Seven neutrons in the 0j15/2 shell with an attraction in J = 10 pairs alone: bounds on the ground state

Seven neutrons occupy one j = 15/2 orbit, a finite basis of 16 states. In MeV,
H = −n₁₀,
where n_J counts the pairs of angular momentum J = 0, 2, …, 14. The lowest level thus has as many J = 10 pairs as its quantum numbers permit. Bound E, the lowest of the 468 levels with any total spin I.

Bounds are rounded outwards (lower ones down, upper ones up), and the certificate's collected terms down. Gaps and percentages come from the printed numbers.

⟨H⟩ depends only on the mean n_J ≥ 0, so minimizing it under any conditions that every state obeys bounds E from below. There are 7·6/2 = 21 pairs, so E ≥ 21·(−1) = −21. That minimum has n₁₀ = 21.

The square of the rank-k multipole operator (k = 1, …, 15) can't be negative. Recoupled into pairs, it is G_k = 7 + 2 Σ R_k(J) n_J ≥ 0, with R_k(J) = −16{15/2 15/2 J; 15/2 15/2 k} (a 6j symbol). With v particles unpaired (the seniority), the quasi-spin Casimir gives n₀ = (7 − v)(11 − v)/32. The levels divide into 1 with v = 1, 27 with v = 3, 162 with v = 5 and 278 with v = 7, so n₀ ≤ 15/8.

Of these 16 inequalities the minimum violates five. Each step imposes the violated one that raises the bound most. Only the closest runners-up are named, and bounds come from the unrounded minima.
1. G₂ = 7 + (3570 n₀ + 3074 n₂ + 2010 n₄ + 602 n₆ − 798 n₈ − 1710 n₁₀ − 1526 n₁₂ + 490 n₁₄)/1785 is −13.1 there. Imposing G₂ ≥ 0 gives E ≥ −16.57, at n₀ ≈ 4.43 and n₁₀ ≈ 16.57. In its place, G₁₁ (which was −6.2) would give −17.21, G₁₀ (which was −6.9) would give −18.42 and G₆ (which was −5.1) would give −19.03.
2. G₁ = 7 − (510 n₀ + 486 n₂ + 430 n₄ + 342 n₆ + 222 n₈ + 70 n₁₀ − 114 n₁₂ − 330 n₁₄)/255 is −6.4 there. Imposing G₁ ≥ 0 gives E ≥ −14.93, at n₀ ≈ 3.27, n₁₀ ≈ 14.93 and n₁₄ = 2.805. In its place, G₅ (which was −8.3) would give −15.63, G₁₅ (which was −1.9) would give −16.17 and G₁₁ (which was −12) would give −16.17.
3. G₅ = 7 − (25194 n₀ + 9386 n₂ − 8758 n₄ − 7462 n₆ + 6738 n₈ + 4914 n₁₀ − 9438 n₁₂ + 11154 n₁₄)/12597 is −7.8 there. Imposing G₅ ≥ 0 gives E ≥ −13.80, at n₂ ≈ 1.214, n₄ ≈ 2.906, n₁₀ ≈ 13.790 and n₁₄ ≈ 3.090. In its place, G₁₁ (which was −8.9) would give −14.59.
4. G₆ = 7 + (125970 n₀ + 21242 n₂ − 55590 n₄ + 4802 n₆ + 39882 n₈ − 36270 n₁₀ + 16354 n₁₂ − 38870 n₁₄)/62985 is −5.00 there. Imposing G₆ ≥ 0 gives E ≥ −12.52, at n₀ ≈ 1.65, n₄ ≈ 2.48, n₁₀ ≈ 12.52, n₁₂ ≈ 2.03 and n₁₄ ≈ 2.32. In its place, G₁₁ (which was −2.6) would give −13.17.
5. G₁₁ ≈ 7 − 2 n₀ + 1.0073 n₂ − 0.7545 n₄ + 0.5643 n₆ − 0.1978 n₈ − 0.6286 n₁₀ − 0.1167 n₁₂ − 0.0035 n₁₄ is −6.3 there. Imposing G₁₁ ≥ 0 gives E ≥ −12.44, at n₀ ≈ 0.404, n₂ ≈ 2.62, n₄ ≈ 0.965, n₁₀ ≈ 12.43, n₁₂ ≈ 2.44 and n₁₄ ≈ 2.13.
6. G₁₀ = 7 + (1560090 n₀ − 747270 n₂ + 527850 n₄ − 449190 n₆ + 474810 n₈ − 515014 n₁₀ − 244902 n₁₂ − 12054 n₁₄)/780045 is −3.1 there. Imposing G₁₀ ≥ 0 gives E ≥ −11.21, at n₀ ≈ 0.545, n₂ ≈ 0.190, n₄ ≈ 0.801, n₆ ≈ 3.28, n₈ ≈ 1.46, n₁₀ ≈ 11.21 and n₁₄ ≈ 3.52.
Now all 16 hold. For a certificate, subtract the conditions with rounded multipliers, collect terms, and give all 21 pairs the lowest coefficient:
H ≥ H − 0.1882 G₂ − 0.1322 G₁ − 0.1797 G₅ − 0.1063 G₆ − 0.5092 G₁₁ − 0.5207 G₁₀
≥ −11.4541 + 0.0118 n₀ + 0.0118 n₂ + 0.0117 n₄ + 0.0117 n₆ + 0.0117 n₈ + 0.0117 n₁₀ + 0.1624 n₁₂ + 0.0117 n₁₄
≥ −11.4541 + 21·0.0117 ≥ −11.21.
Leaving out one group at a time, the linear program falls to −15.92 without the odd-rank G_k and to −15.19 without the even-rank G_k, and can spare seniority.

Trial states in this sector bound E from above. The one of seniority 1, with n_J ≈ 1.88, 0.80, 1.45, 2.09, 2.73, 3.38, 4.02, 4.66, gives E ≤ −3.37. The best vector in 468 determinants (20 ms), with n_J ≈ 0.48, 0.95, 1.32, 2.43, 2.25, 6.90, 2.98, 3.69, gives E ≤ −6.90. The best vector's excess of 4.31 MeV over −11.21 comes from the certificate's terms (multiplier times value in the unrounded state), led by 0.5207·2.36 for G₁₀ (29%), 0.5092·2.23 for G₁₁ (26%), 0.1882·2.74 for G₂ (12%), 0.1797·2.77 for G₅ (12%) and 0.1507·2.98 for n₁₂ (10%).

For O of the form a†a†a† (T1) or a†a†a (T2), the three-body terms of O†O + OO† ≥ 0 cancel, which leaves 40 matrix conditions on the n_J, of size ≤ 8. Step 6 violates 26, above all T2 at rank 19/2. That one implies −53 n₀ + 131 n₂ − 21 n₄ + 65 n₆ + 20 n₈ − 39 n₁₀ + 37 n₁₂ − 5 n₁₄ ≥ 0, where step 6 has −233, and this cut alone gives −10.23. With all 40, a minimum (uncertified) has n_J ≈ 0.52, 0.88, 1.29, 2.54, 1.84, 8.21, 2.58, 3.14.
conditions | E ≥ | gap | time
sum rules | −21.00 | 438% | <1 ms
linear program | −11.21 | 134% | 2 ms
+ T1 | −9.73 | 88% | 20 ms
+ T2 | −8.22 | 41% | 50 ms
Gaps to the upper bound are shares of the 3.22 MeV of binding below −3.68, the mean energy of all states. So −8.22 ≤ E ≤ −6.90 MeV, with the lower bound from the T2 row, whose own certificate isn't printed.

At fixed I, Σ J(J + 1) n_J is fixed too, and each spin gets its own two lower bounds and upper bound. Here are eight of them.
I | levels | linear program | + T1, T2 | E ≤
1/2 | 4 | −11.13 | −8.14 | −5.59
3/2 | 10 | −11.20 | −8.22 | −6.40
5/2 | 13 | −11.19 | −8.20 | −5.68
7/2 | 17 | −11.18 | −8.18 | −6.79
9/2 | 21 | −11.16 | −8.15 | −6.63
11/2 | 24 | −11.14 | −8.11 | −6.49
13/2 | 25 | −11.10 | −8.06 | −6.32
15/2 | 29 | −11.06 | −8.01 | −6.90
The ground state lies at or below −6.90. Run on all 31 possible spins, listed or not, the linear program leaves I ≤ 59/2 for it, the least bound among the rest being −6.59 at I = 63/2. Adding T1 and T2 leaves I ≤ 35/2, the least bound among the rest being −6.84 at I = 37/2.